Weighted cluster bounds for the t–J model on a chain with four-rings and three sites per cell at n = 5/9

Spin-½ electrons move on an infinite one-dimensional lattice with sites A, B and C in each cell, and the operators c are projected so that no site is doubly occupied. Each cell's bonds, with the far end's cell offset in brackets, are of three types:
  α: A–B, A–C
  β: A–A(1)
  γ: B–C(1)
Coordination numbers are 4 for A, and 2 for B and C.

  H = Σ_bonds [−t T_ij + J(S_i·S_j − (1/4) n_i n_j)],

with T_ij = Σ_σ (c†_iσ c_jσ + h.c.), n_i = n_i↑ + n_i↓ and S_i the spin at i. Here t = 1 and J = 0.4. There are n = 5/9 electrons per site, or 5/3 per cell, and e is the ground-state energy per site. How well do clusters of 2 to 10 sites bound e from below?

Bounds are rounded outwards (lower ones down, upper ones up), and levels are rounded down unless marked “about”. Unless stated otherwise, gaps and percentages come from the printed numbers.

Single bonds. Sharing each site's terms equally among its bonds writes H − μ Σ n_i, with μ = 1.2, as a sum of two-site operators h.
  α, 2 per cell (1 = A, 2 = B): h = −T_12 + 0.4 S_1·S_2 − 0.1 n_1 n_2 − 0.3 n_1 − 0.6 n_2. With N = 0 to 2 electrons the lowest levels are 0, −0.45 − 0.05√409 ≥ −1.4612 and −1.3.
  β, 1 per cell (1 = A, 2 = A): h = −T_12 + 0.4 S_1·S_2 − 0.1 n_1 n_2 − 0.3(n_1 + n_2). The levels are 0, −1.3 and −1.
  γ, 1 per cell (1 = B, 2 = C): h = −T_12 + 0.4 S_1·S_2 − 0.1 n_1 n_2 − 0.6(n_1 + n_2). The levels are 0, −1.6 and −1.6.
A cell has ⟨Σ n_i⟩ = 5/3, so e ≥ [2 × (−1.4612) − 1.3 − 1.6 + 1.2 × 5/3]/3 ≥ −1.2742.

Upper bounds come from trial states. Uncorrelated sites, filled at random, have energy −10/243. A Fermi sea with one fixed spin direction on each site (a net spin of 0.28 per site) gives e ≤ −0.6228. Matrix-product states of bond dimension 16, 40 and 100 give e ≤ −0.7975, −0.7997 and −0.8000. A gap is the distance from a lower bound to −0.8000, relative to the energy −10/243 + 0.8000 ≈ 0.7588 gained over the uncorrelated sites.

Anderson's clusters. Averaging a ground state over the lattice's symmetries keeps its energy and gives equivalent terms equal means. The equivalent sites are B ~ C. So if a cluster operator h has the same total coefficient, for each type of term, as one cell of H − μ Σ n_i, then 3e − (5/3)μ = ⟨h⟩, which is at least the lowest level λ of h over all sectors of particle number and Sᶻ. Each bound has its own best μ, and a cluster's means refer to a mixture of the lowest states of h with the right density. Several clusters (I, II, …) may share h, and then their λ add. In equal sharing, each of them counts once for every symmetric copy that it has per cell. The table gives the lower bound on e when each total is shared equally, and when the shares are optimized. Sites are named by position, so B1 is site B of cell 1.
row | sites | shape | bonds | largest sector | equal weights | optimized | gap | seconds
(a) | A0 B0 C1; A0 B0 A1 | path; path | 1α 1γ; 1α 1β | 6 | −1.0408 | −1.0391 | 32% | 0.1
(b) | A0 B0 A1 C1 | 4-ring | 2α 1β 1γ | 12 | −0.9603 | −0.9603 | 21% | <0.1
(c) | A0 B0 C0 A1 C1 | 4-ring, one dangling site | 3α 1β 1γ | 30 | −0.9300 | −0.9100 | 14% | 0.1
(d) | A0 B0 C0 A1 B1 C1 | 4-ring, two dangling sites | 4α 1β 1γ | 90 | −0.9001 | −0.8806 | 11% | 0.1
(e) | A0 B0 A1 B1 C1 A2 | 4-ring, two dangling sites | 3α 2β 1γ | 90 | −0.8834 | −0.8567 | 7.5% | 0.3
(f) | A0 B0 A1 B1 C1 A2 C2 | two 4-rings | 4α 2β 2γ | 210 | −0.8914 | −0.8445 | 5.9% | 0.3
(g) | A0 B0 C0 A1 B1 C1 A2 C2 | two 4-rings, one dangling site | 5α 2β 2γ | 560 | −0.8702 | −0.8362 | 4.8% | 1
(h) | A0 B0 C0 A1 B1 C1 A2 B2 C2 | two 4-rings, two dangling sites | 6α 2β 2γ | 1680 | −0.8584 | −0.8307 | 4.0% | 1
(i) | A0 B0 A1 B1 C1 A2 B2 C2 A3 | two 4-rings, two dangling sites | 5α 3β 2γ | 1680 | −0.8678 | −0.8276 | 3.6% | 5
(j) | A0 B0 A1 B1 C1 A2 B2 C2 A3 C3 | three 4-rings | 6α 3β 3γ | 4200 | −0.8571 | −0.8195 | 2.6% | 6
With equal weights (f) loses to some smaller cluster. Optimized, (e) with 6 sites beats every equal-weight row.

Number the sites as listed, from 1. Row (a) has bonds α 12, γ 23 in I and α 12, β 13 in II. Its optimized weights, at μ = −0.38, round to
  h on I = −1.02 T_12 − T_23 + 0.4 S_1·S_2 + 0.4 S_2·S_3 − 0.09 n_1 n_2 − 0.1 n_2 n_3 + 0.15 n_1 + 0.22 n_2 + 0.26 n_3.
  h on II = −0.98 T_12 − T_13 + 0.4 S_1·S_2 + 0.4 S_1·S_3 − 0.11 n_1 n_2 − 0.1 n_1 n_3 + 0.05 n_1 + 0.18 n_3 + 0.28 n_2.
With 0, 1, 2, … electrons the lowest levels are about 0.00, −1.218, −1.222, 0.04 on I; 0.00, −1.264, −1.263, −0.10 on II. The proved minima give e ≥ [−1.2216 − 1.2643 − 0.38 × 5/3]/3 ≥ −1.0398. A separate certificate, not shown, has less rounded coefficients, and its own minima over all particle numbers give −1.0391.

Row (d) has bonds α 12 13 45 46, β 14, γ 26. Its optimized weights, at μ = 0.26, round to
  h = −1.24(T_12 + T_46)/2 − 0.76(T_13 + T_45)/2 − T_14 − T_26 + 0.29(S_1·S_2 + S_4·S_6)/2 + 0.51(S_1·S_3 + S_4·S_5)/2 + 0.4 S_1·S_4 + 0.4 S_2·S_6 − 0.13(n_1 n_2 + n_4 n_6)/2 − 0.07(n_1 n_3 + n_4 n_5)/2 − 0.1 n_1 n_4 − 0.1 n_2 n_6 − 0.26(n_1 + n_4)/2 − 0.63(n_2 + n_6)/2 + 0.11(n_3 + n_5)/2.
The levels are about 0.00, −1.88, −3.027, −3.076, −3.072, −2.69, −1.96. The proved minimum gives e ≥ [−3.0765 + 0.26 × 5/3]/3 ≥ −0.8811. A separate certificate with less rounded coefficients gives −0.8806.

Row (e) has bonds α 12 34 35, β 13 36, γ 25. Its optimized weights, at μ = 0.16, round to
  h = −0.45 T_12 − 0.57 T_34 − 0.98 T_35 − 0.47 T_13 − 0.53 T_36 − T_25 − 0.34 S_1·S_2 + 0.31 S_3·S_4 + 0.83 S_3·S_5 + 0.31 S_1·S_3 + 0.09 S_3·S_6 + 0.4 S_2·S_5 − 0.35 n_1 n_2 + 0.17 n_3 n_4 − 0.02 n_3 n_5 − 0.07 n_1 n_3 − 0.03 n_3 n_6 − 0.1 n_2 n_5 − 0.01 n_1 − 0.12 n_3 − 0.03 n_6 − 0.09 n_2 − 0.13 n_4 − 0.1 n_5.
The levels are about 0.00, −1.75, −2.75, −2.837, −2.841, −2.63, −1.70. The proved minimum gives e ≥ [−2.8409 + 0.16 × 5/3]/3 ≥ −0.8581. A separate certificate with less rounded coefficients gives −0.8567.

Row (h) has bonds α 12 13 45 46 78 79, β 14 47, γ 26 59. In its certificate, at μ = 0.15, h is the sum over rows of the coefficient times the average of the operators.
operators | equal share | mean at equal shares (uncertified) | optimized coefficient, rounded
T_ij on α bonds, total −2:
  T_12, T_79 | 1/3 | 0.47 | −0.5
  T_13, T_78 | 1/3 | 0.65 | −0.29
  T_45, T_46 | 1/3 | 0.43 | −1.21
S_i·S_j on α bonds, total 0.8:
  S_1·S_2, S_7·S_9 | 1/3 | −0.14 | −0.38
  S_1·S_3, S_7·S_8 | 1/3 | −0.03 | 0.31
  S_4·S_5, S_4·S_6 | 1/3 | −0.09 | 0.87
n_i n_j on α bonds, total −0.2:
  n_1 n_2, n_7 n_9 | 1/3 | 0.24 | −0.24
  n_1 n_3, n_7 n_8 | 1/3 | 0.24 | −0.02
  n_4 n_5, n_4 n_6 | 1/3 | 0.24 | 0.06
n_i on A, total −0.15:
  n_1, n_7 | 2/3 | 0.54 | −0.05
  n_4 | 1/3 | 0.55 | −0.1
n_i on B and C, total −0.3:
  n_2, n_9 | 1/3 | 0.53 | −0.19
  n_3, n_8 | 1/3 | 0.65 | 0.04
  n_5, n_6 | 1/3 | 0.51 | −0.15
The terms that leave no choice add −(T_14 + T_47)/2 − (T_26 + T_59)/2 + 0.4(S_1·S_4 + S_4·S_7)/2 − 0.1(n_1 n_4 + n_4 n_7)/2 + 0.4(S_2·S_6 + S_5·S_9)/2 − 0.1(n_2 n_6 + n_5 n_9)/2.
The levels are about 0.00, −1.32, −2.15, −2.57, −2.732, −2.743, −2.744, −2.62, −2.44, −1.71. The proved minimum gives e ≥ [−2.7437 + 0.15 × 5/3]/3 ≥ −0.8313. A separate certificate with less rounded coefficients gives −0.8307. Equal weights let ⟨T_13⟩ exceed ⟨T_45⟩ by 0.22, and the optimum brings both to about 0.51.

Reweighting (h) gains 0.0277, or 47% of its gap at equal weights. By the unrounded bounds of separate runs, reweighting only T_ij gives 46% of that gain, only S_i·S_j gives 22%, only n_i gives 17% and only n_i n_j gives under 1%. Reweighting all but T_ij gives 71%, all but S_i·S_j gives 70%, all but n_i gives 98% and all but n_i n_j gives over 99%.

The gap 0.0307 of (h) splits among the terms of H by the difference of their uncertified means:
term | coefficient per site | mean in the bound | in the best trial state | part of the gap
T_ij on α bonds | −2/3 | 0.5144 | 0.5201 | −0.0038
T_ij on β bonds | −1/3 | 0.5059 | 0.4177 | 0.0294
T_ij on γ bonds | −1/3 | 0.7254 | 0.7159 | 0.0032
S_i·S_j on α bonds | 4/15 | −0.0939 | −0.0864 | 0.0020
n_i n_j on α bonds | −1/15 | 0.2517 | 0.2500 | 0.0001
S_i·S_j on β bonds | 2/15 | −0.0516 | −0.0407 | 0.0015
n_i n_j on β bonds | −1/30 | 0.2544 | 0.2748 | −0.0007
S_i·S_j on γ bonds | 2/15 | −0.1058 | −0.1118 | −0.0008
n_i n_j on γ bonds | −1/30 | 0.1815 | 0.1863 | −0.0002

Result: −0.8195 ≤ e ≤ −0.8000, a gap of 2.6%. The lower bound comes from row (j), by a separate certificate that is not shown. The best mean-field energy found, −0.6228, is too high by 0.1772 to 0.1967.